Blume–Emery–Griffiths model on the stacked triangular lattice, with J₁, J₂, J₃′, K₁, h and D

The infinite stacked triangular lattice consists of the integer points (x, y, z), with metric R² = x² + xy + y² + 2z². Each site has a spin S = 0 or ±1, and H = Σ J SᵢSⱼ + Σ K Sᵢ²Sⱼ² + Σ D Sᵢ² − Σ h Sᵢ, counting each pair once, with couplings labelled by symmetry class.

class | R² | example | pairs per site
1 | 1 | (0,0,0) to (1,0,0) | 3
2 | 2 | (0,0,0) to (0,0,1) | 1
3′ | 3 | (0,0,0) to (1,1,0), Δz = 0 | 3

Bound the ground-state energy per site, E₀, for (J₁, J₂, J₃′, K₁, h, D) = (20, 10, −2, −18, 11, 45), (12, 7, −8, 5, 13, 11), (4, 1, 1, −1, 25, 5) and (12, 10, 8, 3, 41, 5).

With spatial averages M = ⟨S⟩, Q = ⟨S²⟩, C = ⟨SᵢSⱼ⟩ and X = ⟨Sᵢ²Sⱼ²⟩, the energy per site is E = 3J₁C₁ + J₂C₂ + 3J₃′C₃′ + 3K₁X₁ − hM + DQ. An inequality that holds in every state of a small cluster can be averaged over all the cluster's symmetry images. That makes it a linear constraint on these moments in any configuration, periodic or not. Below, a, b, c, … are the values on a cluster's sites, in order, and brackets give the classes of their pairs. Each step adds a constraint that the last optimum violates, and minimizes E again. The steps were picked from a wider search, with the final certificate known.

For (20, 10, −2, −18, 11, 45), E = −11M + 45Q + 60C₁ + 10C₂ − 6C₃′ − 54X₁. Term by term, E ≥ −141 at the moments (M, Q, C₁, C₂, C₃′, X₁) = (1, 0, −1, −1, 1, 1).
On the site a (0,0,0), the integer N = a has ⟨N⟩ = M and ⟨N²⟩ = Q, so N(N−1) ≥ 0 gives L₁ = −M + Q ≥ 0. It was −1 at the last optimum; now linear programming gives E ≥ −130 at (0, 0, −1, −1, 1, 1).
On (0,0,0), (1,0,0) [in class 1], (a+b)(a+b+1) ≥ 0 gives L₂ = M + Q + C₁ ≥ 0. It was −1; now E ≥ −113 at (1/2, 1/2, −1, −1, 1, 1).
On the sites of L₂, (a+b)(a+b−1) ≥ 0 gives L₃ = −M + Q + C₁ ≥ 0. It was −1; now E ≥ −85 at (0, 1, −1, −1, 1, 1).
On the equilateral triangle a (0,0,0), b (1,0,0), c (0,1,0) [all pairs in class 1], 2a² + 2b² + 2c² + 3ab + 3ac + 3bc − a²b² − a²c² − b²c² ≥ 0 in all 3³ states, so L₄ = 2Q + 3C₁ − X₁ ≥ 0. It was −2; now E ≥ −53 at (1/2, 1/2, 0, −1, 1, 1).
On (0,0,0), (1,1,0) [in class 3′], (a−b)(a−b−1) ≥ 0 gives L₅ = Q − C₃′ ≥ 0. It was −1/2; now E ≥ −157/3 at (2/3, 1, −1/3, −1, 1, 1).
On (0,0,0), (0,0,1) [in class 2], −a − b + ab ≥ −1 in all 3² states, so L₆ = 1 − 2M + C₂ ≥ 0. It was −4/3; now E ≥ −45 at (0, 1, −1/3, −1, 1, 1).
The certificate is E + 45 = 20L₄ + 5L₅ + (11/2)L₆ + (9/2)(1 + C₂) + (1 − C₃′) + 34(1 − X₁), in which no term is negative. From above, a search of periodic cells suggests S = −1 where 2x − 2y + 3z ≡ 0, 1, 2 mod 6; otherwise S = +1 (6-site cell). Per cell SᵢSⱼ sums to −6 over 18, −6 over 6 and 18 over 18 pairs, which matches the optimum, so E₀ = −45.
Relative to the ordering energy (a uniformly random configuration’s energy minus this one’s), 6 + 45 = 51, the gap went 188%, 167%, 133%, 78%, 16%, 14%, 0, and dropping one constraint reopens it to 78% (L₄), 9.8% (L₅) or 14% (L₆). For general couplings the multipliers are J₁ on L₄, D − 2J₁ on L₅, h/2 on L₆, (2J₂ − h)/2 on (1 + C₂), 2J₁ − 3J₃′ − D on (1 − C₃′) and −J₁ − 3K₁ on (1 − X₁). Varying h alone, the proof holds for 0 ≤ h ≤ 20. Above 20 the structure is beaten by S = −1 where x − y − z ≡ 0 mod 3; otherwise S = +1 (3-site cell), with moments (1/3, 1, −1/3, −1/3, 1, 1).

For (12, 7, −8, 5, 13, 11), E = −13M + 11Q + 36C₁ + 7C₂ − 24C₃′ + 15X₁. With L₁ to L₆, E ≥ −44 at (0, 1, −2/3, −1, 1, 0).
On the sites of L₂, ab + a²b² ≥ 0 in all 3² states, so L₇ = C₁ + X₁ ≥ 0. It was −2/3; now E ≥ −61/2 at (0, 1, −1/2, −1, 1, 1/2).
On the sites of L₂, −a² − b² + a²b² ≥ −1 in all 3² states, so L₈ = 1 − 2Q + X₁ ≥ 0. It was −1/2; now E ≥ −68/3 at (0, 2/3, −1/3, −1, 2/3, 1/3).
On the sites of L₆, (a+b)(a+b−1) ≥ 0 gives L₉ = −M + Q + C₂ ≥ 0. It was −1/3; now E ≥ −67/3 at (1/3, 2/3, −1/3, −1/3, 2/3, 1/3).
On the sites of L₄, (a+b+c)(a+b+c−1) ≥ 0 gives L₁₀ = −M + Q + 2C₁ ≥ 0. It was −1/3; now E ≥ −61/3 at (0, 2/3, −1/3, −2/3, 2/3, 1/3).
The certificate is E + 61/3 = (22/3)L₄ + 24L₅ + 2L₇ + (61/3)L₈ + 7L₉ + 6L₁₀. Take S = −1 where 2x − 2y + 3z ≡ 0, 1 mod 6; S = +1 for 3, 4; otherwise S = 0 (6-site cell). Per cell SᵢSⱼ sums to −6 over 18, −4 over 6 and 12 over 18 pairs, which matches the optimum, so E₀ = −61/3.
Relative to the ordering energy, 14 + 61/3 = 103/3, the gap went 69%, 30%, 6.8%, 5.8%, 0, and dropping one constraint reopens it to 13% (L₄), 23% (L₅), 1.9% (L₇), 30% (L₈), 6.8% (L₉) or 5.8% (L₁₀). As X₁ = 1/3 − (1/3)L₄ + L₇ − (1/3)L₈, any configuration within ε of E₀ has 1/3 − (1/22)ε ≤ X₁ ≤ 1/3 + (1/2)ε.

For (4, 1, 1, −1, 25, 5), E = −25M + 5Q + 12C₁ + C₂ + 3C₃′ − 3X₁. With L₁ to L₁₀, E ≥ −25 at (1, 1, 0, 1, −1, 1).
On the sites of L₂, −a − b + a² + b² + ab − a²b² ≥ 0 in all 3² states, so L₁₁ = −2M + 2Q + C₁ − X₁ ≥ 0. It was −1; now E ≥ −41/3 at (1/3, 1, −1/3, −1/3, −1, 1).
On the sites of L₅, −a − b + ab ≥ −1 in all 3² states, so L₁₂ = 1 − 2M + C₃′ ≥ 0. It was −2/3; now E ≥ −35/3 at (1/3, 1, −1/3, −1/3, −1/3, 1).
On the rhombus a (0,0,0), b (1,0,0), c (0,1,0), d (1,1,0) [ab, ac, bc, bd, cd in class 1; ad in 3′], N = a+b+c+d has ⟨N⟩ = 4M and ⟨N²⟩ = 4Q + 10C₁ + 2C₃′, so (N−1)(N−2) ≥ 0 gives L₁₃ = 1 − 6M + 2Q + 5C₁ + C₃′ ≥ 0. It was −1; now E ≥ −21/2 at (1/2, 1, 0, 0, 0, 1).
The certificate is E + 21/2 = L₆ + (19/6)L₈ + (37/6)L₁₁ + (11/6)L₁₂ + (7/6)L₁₃ + (10/3)(1 − Q). Take S = −1 at (0,0,0); otherwise S = +1, with periods (1,0,1), (1,0,−1), (0,2,0) (4-site cell). Per cell SᵢSⱼ sums to 0 over 12, 0 over 4 and 0 over 12 pairs, which matches the optimum, so E₀ = −21/2.
Relative to the ordering energy, 2 + 21/2 = 25/2, the gap went 116%, 25%, 9.3%, 0, and dropping one constraint reopens it to 4.0% (L₆), 15% (L₈), 30% (L₁₁), 22% (L₁₂) or 9.3% (L₁₃). The simpler choice of S = 0 where x − y − z ≡ 0 mod 3; otherwise S = +1 (3-site cell) has moments (2/3, 2/3, 1/3, 1/3, 2/3, 1/3), so the certificate's nonzero terms are L₁₂ = 1/3, L₁₃ = 2/3 and 1 − Q = 1/3, and it lies (11/6)·(1/3) + (7/6)·(2/3) + (10/3)·(1/3) = 5/2 above the lower bound.

For (12, 10, 8, 3, 41, 5), E = −41M + 5Q + 36C₁ + 10C₂ + 24C₃′ + 9X₁. With L₁ to L₁₃, E ≥ −623/18 at (−1/18, 2/3, −1/3, −13/18, −1, 1/3).
On the centred triangle a (1,−1,0), b (−1,0,0), c (0,0,0), d (0,1,0) [ac, bc, cd in 1; ab, ad, bd in 3′], N = a+b+c+d has ⟨N⟩ = 4M and ⟨N²⟩ = 4Q + 6C₁ + 6C₃′, so N(N−1) ≥ 0 gives L₁₄ = −2M + 2Q + 3C₁ + 3C₃′ ≥ 0. It was −23/9; now E ≥ −89/5 at (3/20, 17/20, −1/3, −7/10, −2/15, 7/10).
On the sites of L₁₃, N = a+b+c+d has ⟨N⟩ = 4M and ⟨N²⟩ = 4Q + 10C₁ + 2C₃′, so N(N−1) ≥ 0 gives L₁₅ = −2M + 2Q + 5C₁ + C₃′ ≥ 0. It was −2/5; now E ≥ −17 at (1/4, 3/4, −1/6, −1/2, −1/6, 1/2).
The certificate is E + 17 = 7L₆ + 9L₈ + 3L₉ + L₁₃ + 7L₁₄ + 2L₁₅. Take S = −1 at (0,0,0); S = 0 at (0,1,0); otherwise S = +1, with periods (1,0,1), (1,0,−1), (0,2,0) (4-site cell). Per cell SᵢSⱼ sums to −2 over 12, −2 over 4 and −2 over 12 pairs, which matches the optimum, so E₀ = −17.
Relative to the ordering energy, 22/3 + 17 = 73/3, the gap went 72%, 3.3%, 0, and dropping one constraint reopens it to 7.2% (L₆), 25% (L₈), 2.5% (L₉), 4.1% (L₁₃), 42% (L₁₄) or 3.3% (L₁₅). For general couplings the multipliers are J₁ + J₂ + J₃′ − 6K₁ − D on L₆, 3K₁ on L₈, 6K₁ + D − J₁ − J₃′ on L₉, (6K₁ + h + D − 2J₁ − 2J₂ − 2J₃′)/4 on L₁₃, (5J₃′ − J₁)/4 on L₁₄ and (5J₁ + 2J₂ − J₃′ − 6K₁ − h − D)/4 on L₁₅. Varying h alone, the proof holds for 37 ≤ h ≤ 49. Below 37 the structure is beaten by S = −1 where y + z ≡ 0 mod 2; otherwise S = +1 (2-site cell), with moments (0, 1, −1/3, −1, −1/3, 1).

The searches whose results were kept took 0.5 s.